Bounds on ground-state correlations in the spinless t–V model on the zigzag ladder at n = 1/2

Spinless fermions move on an infinite one-dimensional lattice. The bonds are of two types:
  α (first neighbours): j–(j+1), with t = 1, V = 1
  β (second neighbours): j–(j+2), with t = 0.3, V = 0.3
Each site has four bonds.

  H = Σ_bonds [−t T_ij + V q_i q_j],

with T_ij = c†_i c_j + h.c. and q_i = n_i − ½. There are n = 1/2 fermions per site, and e is the ground-state energy per site. What can be proved about ⟨q_0 q_2⟩ and ⟨T_02⟩ and about other local means, in any ground state averaged over the translations and point symmetries of H?

Bounds and proved ranges are rounded outwards (lower ends down, upper ends up). Percentages and ratios come from the printed numbers.

The state's expectation values (moments) have the given density, and obey four more kinds of constraint. Minimizing and maximizing a mean over all symmetric moments that do so is a semidefinite program, whose dual certifies the range.

Positivity: ⟨O†O⟩ ≥ 0 for every O on one bond, and for all linear combinations of the following. Operators are taken from windows: those of radius 0 to 4, counted in bonds, around the sites 0 1 2 3 hold 4, 8, 12, 16 and 20 sites. The largest supplies c_i. That of radius 3 supplies n_i; c†_i c_j; c_i c_j; q_i c_j; q_i c_l. Here a pair i, j is a bond; l is two bonds from i. Adjoints are included. Positivity is also imposed for all O on the sites 0 1 2 3 4 5. These involve 778 moments and give e ≥ −0.74841.

Energy: a ground state lies below every trial state. Uncorrelated sites, filled at random, have energy 0. A Hartree–Fock state with about equal densities on all sites gives e ≤ −0.73793. Matrix-product states of bond dimension 16, 40 and 100 give e ≤ −0.74396, −0.74403 and −0.74404. So the moments' energy is held below −0.74404.

Stationarity: ⟨[H, O]⟩ = 0 for every number-conserving O. A search among O of low degree gave nine independent equations with no new moments, raising the bound to −0.74837.

Stability: the state is a ground state of H − μN for some chemical potential μ, so ⟨O†[H − μN, O]⟩ ≥ 0. This is imposed for linear combinations of one-site operators from the window of radius 3. Since μ is unknown, they have to conserve N. For Hermitian O it is the sum rule ⟨[O, [H, O]]⟩ ≥ 0:
  O = q_0 gives 2⟨T_01⟩ + 0.6⟨T_02⟩ ≥ 0.

The table has the proved ranges as constraints are added, and then as some are weakened again.
constraints | ⟨q_0 q_2⟩ | ⟨T_02⟩ | seconds
single bonds and energy | −0.2500 to 0.2500 | −1.0000 to 1.0000 | <0.1
positivity and energy | −0.0063 to 0.0364 | −0.0057 to 0.0166 | 10
+ stationarity | 0.0091 to 0.0188 | −0.0048 to 0.0151 | 10
+ stability | 0.0091 to 0.0188 | −0.0048 to 0.0151 | 10
all four, with the mean-field ceiling −0.73793 | 0.0052 to 0.0215 | −0.0116 to 0.0333 | 10
no energy ceiling | −0.1849 to 0.2500 | −0.3553 to 0.6347 | 7
no energy ceiling and no stability | −0.1857 to 0.2500 | −0.6187 to 0.6347 | 7
For ⟨q_0 q_2⟩, stationarity narrows the range by 77%. With no ceiling it is 45 times as wide. For ⟨T_02⟩, stationarity narrows the range by 11%. With no ceiling it is 50 times as wide, and there stability cuts 21% of the range.

With all constraints, the proved ranges are these, beside uncertified values.
mean | bonds apart | proved range | best trial state | mean field
⟨T_02⟩ | 1 | −0.0048 to 0.0151 | 0.0007 | 0.0000
⟨T_01⟩ | 1 | 0.6257 to 0.6354 | 0.6312 | 0.6366
⟨T_04⟩ | 2 | −0.019 to 0.011 | −0.001 | 0.000
⟨T_03⟩ | 2 | −0.221 to −0.192 | −0.203 | −0.212
⟨T_06⟩ | 3 | −0.019 to 0.026 | 0.001 | 0.000
⟨T_05⟩ | 3 | 0.099 to 0.146 | 0.120 | 0.127
⟨T_07⟩ | 4 | −0.119 to −0.051 | −0.085 | −0.091
⟨T_08⟩ | 4 | −0.037 to 0.031 | −0.0004 | 0.000
⟨q_0 q_2⟩ | 1 | 0.0091 to 0.0188 | 0.0135 | 0.0000
⟨q_0 q_1⟩ | 1 | −0.1216 to −0.1129 | −0.1166 | −0.1013
⟨q_0 q_3⟩ | 2 | −0.029 to −0.006 | −0.015 | −0.011
⟨q_0 q_4⟩ | 2 | −0.008 to 0.021 | 0.005 | 0.000
⟨q_0 q_5⟩ | 3 | −0.037 to 0.016 | −0.007 | −0.004
⟨q_0 q_6⟩ | 3 | −0.037 to 0.046 | 0.003 | 0.000
⟨q_0 q_7⟩ | 4 | −0.048 to 0.042 | −0.004 | −0.002
⟨q_0 q_8⟩ | 4 | −0.054 to 0.056 | 0.002 | 0.000

The ranges prove, for instance, ⟨q_0 q_2⟩ > ⟨q_0 q_1⟩. They exclude the mean-field value of ⟨T_01⟩, ⟨q_0 q_2⟩ and ⟨q_0 q_1⟩. The energy itself is known to 0.58% of the 0.74404 gained over the uncorrelated sites: −0.74837 ≤ e ≤ −0.74404.